A polyomino of 13 squares in the magnetic field B = 1.5

· ■ ■ · ·
· ■ ■ ■ ■
· ■ ■ ■ ·
■ ■ ■ ■ ·

These unit squares have the origin at the picture's lower left corner. Bound the lowest eigenvalue λ₁ of the continuum (−i∇ − A)², with curl A = B and hard walls.

Bounds, including that on |A|, are rounded outwards (lower ones down, upper ones up). Percentages come from the printed bounds.

The flux is 1.5×13/2π = 3.10 quanta. Take A = B(−0.6y + 1.1, 0.4x − 0.8).

hull corner | A/B | squared
(0, 0) | (1.1, −0.8) | 1.85
(4, 0) | (1.1, 0.8) | 1.85
(5, 2) | (−0.1, 1.2) | 1.45
(5, 3) | (−0.7, 1.2) | 1.93
(3, 4) | (−1.3, 0.4) | 1.85
(1, 4) | (−1.3, −0.4) | 1.85
(0, 1) | (0.5, −0.8) | 0.89

So |A| ≤ 1.39B, and by the triangle inequality no √λₙ moves faster than 1.39 per unit of B. If the bound so carried for level n exceeds Ritz value n − 1, Lehmann–Goerisch restores tight lower bounds below n. Each step thus spends at least one level. At B = 0, where Lehmann–Goerisch starts the chain from Liu's bound on a higher level, 1.9128 ≤ λ₁ ≤ 1.9129. Each row carries one bound to the next field, checks it against the Ritz value below it, and encloses λ₁ there.

at the old B | new B | carried bound | Ritz | λ₁
λ₂₃ ≥ 29.27 | 0.09 | (√29.27 − 0.1251)² ≥ 27.93 | λ₂₂ ≤ 27.48 | 1.914 to 1.915
λ₂₂ ≥ 27.27 | 0.14 | (√27.27 − 0.0695)² ≥ 26.54 | λ₂₁ ≤ 26.26 | 1.916 to 1.917
λ₂₁ ≥ 26.07 | 0.17 | (√26.07 − 0.0417)² ≥ 25.64 | λ₂₀ ≤ 25.45 | 1.917 to 1.918
λ₂₀ ≥ 25.33 | 0.22 | (√25.33 − 0.0695)² ≥ 24.63 | λ₁₉ ≤ 24.44 | 1.920 to 1.921
λ₁₈ ≥ 24.02 | 0.42 | (√24.02 − 0.278)² ≥ 21.37 | λ₁₇ ≤ 21.19 | 1.941 to 1.942
λ₁₆ ≥ 20.87 | 0.56 | (√20.87 − 0.1946)² ≥ 19.12 | λ₁₅ ≤ 19.03 | 1.964 to 1.965
λ₁₄ ≥ 18.72 | 0.65 | (√18.72 − 0.1251)² ≥ 17.65 | λ₁₃ ≤ 17.55 | 1.981 to 1.983
λ₁₃ ≥ 17.48 | 0.74 | (√17.48 − 0.1251)² ≥ 16.44 | λ₁₂ ≤ 16.39 | 2.002 to 2.003
λ₁₂ ≥ 16.29 | 0.89 | (√16.29 − 0.2085)² ≥ 14.65 | λ₁₁ ≤ 14.54 | 2.041 to 2.042
λ₁₁ ≥ 14.49 | 0.92 | (√14.49 − 0.0417)² ≥ 14.17 | λ₁₀ ≤ 14.02 | 2.050 to 2.051
λ₁₀ ≥ 13.97 | 1 | (√13.97 − 0.1112)² ≥ 13.15 | λ₉ ≤ 13.09 | 2.075 to 2.076
λ₉ ≥ 13.03 | 1.16 | (√13.03 − 0.2224)² ≥ 11.47 | λ₈ ≤ 11.32 | 2.130 to 2.131
λ₈ ≥ 11.27 | 1.21 | (√11.27 − 0.0695)² ≥ 10.80 | λ₇ ≤ 10.70 | 2.149 to 2.150
λ₇ ≥ 10.62 | 1.25 | (√10.62 − 0.0556)² ≥ 10.26 | λ₆ ≤ 10.13 | 2.164 to 2.165
λ₆ ≥ 10.07 | 1.5 | (√10.07 − 0.3475)² ≥ 7.985 | λ₅ ≤ 7.774 | 2.27235 to 2.27249

After 15 steps with 1476 quintic functions (4.6 s), 2.27235 ≤ λ₁ ≤ 2.27249, a width of 0.039% of the magnetic shift, which is about 2.27249 − 1.9128 = 0.35969. Also 3.712 ≤ λ₂ ≤ 3.714 and 5.460 ≤ λ₃ ≤ 5.462. The Landau bound λ₁ ≥ B reaches 66% of λ₁, and the diamagnetic bound, which is the field-free 1.9128, reaches 84%. Uncertified, the field-free state has the position covariance C ≈ [0.303, −0.034; −0.034, 0.431], so its shift B² det C/tr C ≈ 0.397 in the best linear gauge is 1.10 times the true one.